Temple's bound by hand for the lowest Pᵉ level of (K⁻, μ⁻, ⁴He)

Particle 1 is a kaon of mass 4.672, 2 is a muon of mass 1, and 3 is a ⁴He nucleus of mass 35.28, idealized as nonrelativistic point charges in continuous space. With ħ, e and the muon's mass set to 1,
H = p₁²/9.344 + p₂²/2 + p₃²/70.56 − 2/r₁ − 2/r₂ + 1/r₁₂,
where r₁ and r₂ are measured from particle 3 and p₃ = −p₁ − p₂.
The Pᵉ sector has L = 1 and even parity. It has no s orbitals, so its continuum starts at E∞ = −2.06282739…, the 2p energy of (K⁻, ⁴He), whose reduced mass is about 4.126. Enclose its lowest level E₁ with a single exponential, relative to the binding energy B = E∞ − E₁.

Bounds are rounded outwards (lower ones down, upper ones up). Gaps and the final percentages come from the printed numbers.

Removing the recoil. Particle 3's kinetic energy and a share of particle 1's attraction form a hydrogenic problem, with no s wave in this sector, so p₃²/70.56 − 0.234/r₁ ≥ −35.28 × 0.234²/8. That leaves an atom with a fixed centre:
H ≥ H′ = p₁²/9.344 + p₂²/2 − 1.766/r₁ − 2/r₂ + 1/r₁₂ − 0.2414739…

The next level. Removing the positive term 1/r₁₂ lowers the first levels to −2.562827… (2p2p), −2.285049… (2p3p), −2.187827… (2p4p) and −2.142827… (2p5p). On 2p2p, 2p3p and 2p4p, r₁₂ has the matrix D ≈ [2.5852, −0.86455, −0.35886; −0.86455, 6.2883, −1.8692; −0.35886, −1.8692, 11.522], and by Cauchy–Schwarz 1/r₁₂ is at least the operator that is D⁻¹ on them and 0 elsewhere (Bazley's projection). Adding D⁻¹ to their energies gives [−2.151601, 0.063402, 0.023094; 0.063402, −2.108191, 0.030666; 0.023094, 0.030666, −2.095342], with eigenvalues −2.19692, −2.12077 and −2.03744. 2p5p and the higher states stay put, so, rounding down, E₂ ≥ −2.1429. With no level in between, (H − E₁)(H + 2.1429) ≥ 0, which is Temple's E₁ ≥ ⟨H⟩ − σ²/(−2.1429 − ⟨H⟩) for a state with ⟨H⟩ < −2.1429 and variance σ².

An uncorrelated function. Take φ = A exp(−4.13r₁ − 0.45r₂), with wⱼ = xⱼ + iyⱼ, A = w₁z₂ − z₁w₂ and θᵢ the angle at particle i:
Hφ/φ ≈ −2.171295 + 0.00210644/r₁ − 1.07449/r₂ + 1/r₁₂ − (59/1120) cos θ₃.
Here ⟨1/r₁⟩ = 2.065, ⟨1/r₂⟩ = 0.225, ⟨1/r₁₂⟩ ≈ 0.222462 and ⟨cos θ₃⟩ = 0, so ⟨H⟩ ≈ −2.171295 + 0.004350 − 0.241760 + 0.222462 = −2.186243, which rounds up to −2.1862. Also ⟨1/r₁₂²⟩ ≈ 0.0653864, ⟨1/r₁²⟩ ≈ 5.68563, ⟨1/(r₁r₁₂)⟩ ≈ 0.461090, ⟨1/r₂²⟩ = 0.0675, ⟨1/(r₂r₁₂)⟩ ≈ 0.0657165, ⟨cos² θ₃⟩ = 0.2 and ⟨cos θ₃/r₁₂⟩ ≈ 0.00758476. The covariances of 1/r₁, 1/r₂, 1/r₁₂ and cos θ₃ are
[1.4214, 0, 0.0017060, 0; 0, 0.016875, 0.015663, 0; 0.0017060, 0.015663, 0.015897, 0.0075848; 0, 0, 0.0075848, 0.20000].
Weighted by the coefficients in Hφ/φ, the diagonal gives 0.000006 + 0.019483 + 0.015897 + 0.000555 and the cross terms −0.034451, so σ² ≈ 0.00149. Subtracting 0.00149/0.0433 gives −2.2207 ≤ E₁ ≤ −2.1862.

For scale, a separate calculation with 111 Hylleraas terms gives −2.18826132 ≤ E₁ ≤ −2.18826041, whose upper end gives B ≈ 0.125. These are several choices of exp(−αr₁ − βr₂ + γr₁₂), some tuned on a coarse grid:
choice | α, β, γ | E₁ ≤ | σ² | E₁ ≥ | gap/B
hydrogenic | 4.1256…, 0.9724…, 0 | −2.0854 | 0.0595 | none, as ⟨H⟩ > −2.1429 | –
tuned for ⟨H⟩ at γ = 0 | 4.13, 0.5, 0 | −2.1877 | 0.00164 | −2.2244 | 0.29
tuned for Temple at γ = 0 | 4.13, 0.45, 0 | −2.1862 | 0.00149 | −2.2207 | 0.28
tuned for ⟨H⟩ | 4.13, 0.5, 0 | −2.1877 | 0.00164 | −2.2244 | 0.29
tuned for Temple | 4.13, 0.45, 0 | −2.1862 | 0.00149 | −2.2207 | 0.28
exact cusps | 4.1256…, 0.9724…, 0.4118… | −2.1631 | 0.0427 | −4.28 | 17

One more term, ψ = (1 + t f) A exp(−4.13r₁ − 0.45r₂), with t chosen for the lower bound:
f | t | E₁ ≤ | σ² | E₁ ≥ | gap/B
r₁₂² | −0.0011 | −2.1868 | 0.001439 | −2.2196 | 0.26
r₁r₂ cos θ₃ | 0.004 | −2.1862 | 0.001358 | −2.2176 | 0.25
r₂² | 0.0058 | −2.1817 | 0.00141 | −2.2181 | 0.29
The table leaves out f = r₁₂, (r₁ − r₂)², r₁r₂, r₁, r₂ and (r₁₂ − r₂), each of which removes under 3% of the lower bound's error. For f = r₁r₂ cos θ₃, in Lehmann's form, E₁ ≥ −2.1429 + ‖(H + 2.1429)ψ‖²/⟨ψ|H + 2.1429|ψ⟩ ≈ −2.1429 − (0.003369 − 0.06280t + 7.735t²)/(0.04334 + 0.03299t − 4.597t²), which at t = 0.004 is at least −2.2176.

Measured from −2.18826041, that function's upper bound is 1.6% of B higher and its lower bound 23% lower, against 300% without repulsion. Bazley's small matrix itself gives E₁ ≥ −2.1970, which is 7.0% lower, and so beats every Temple bound from these one- and two-term functions.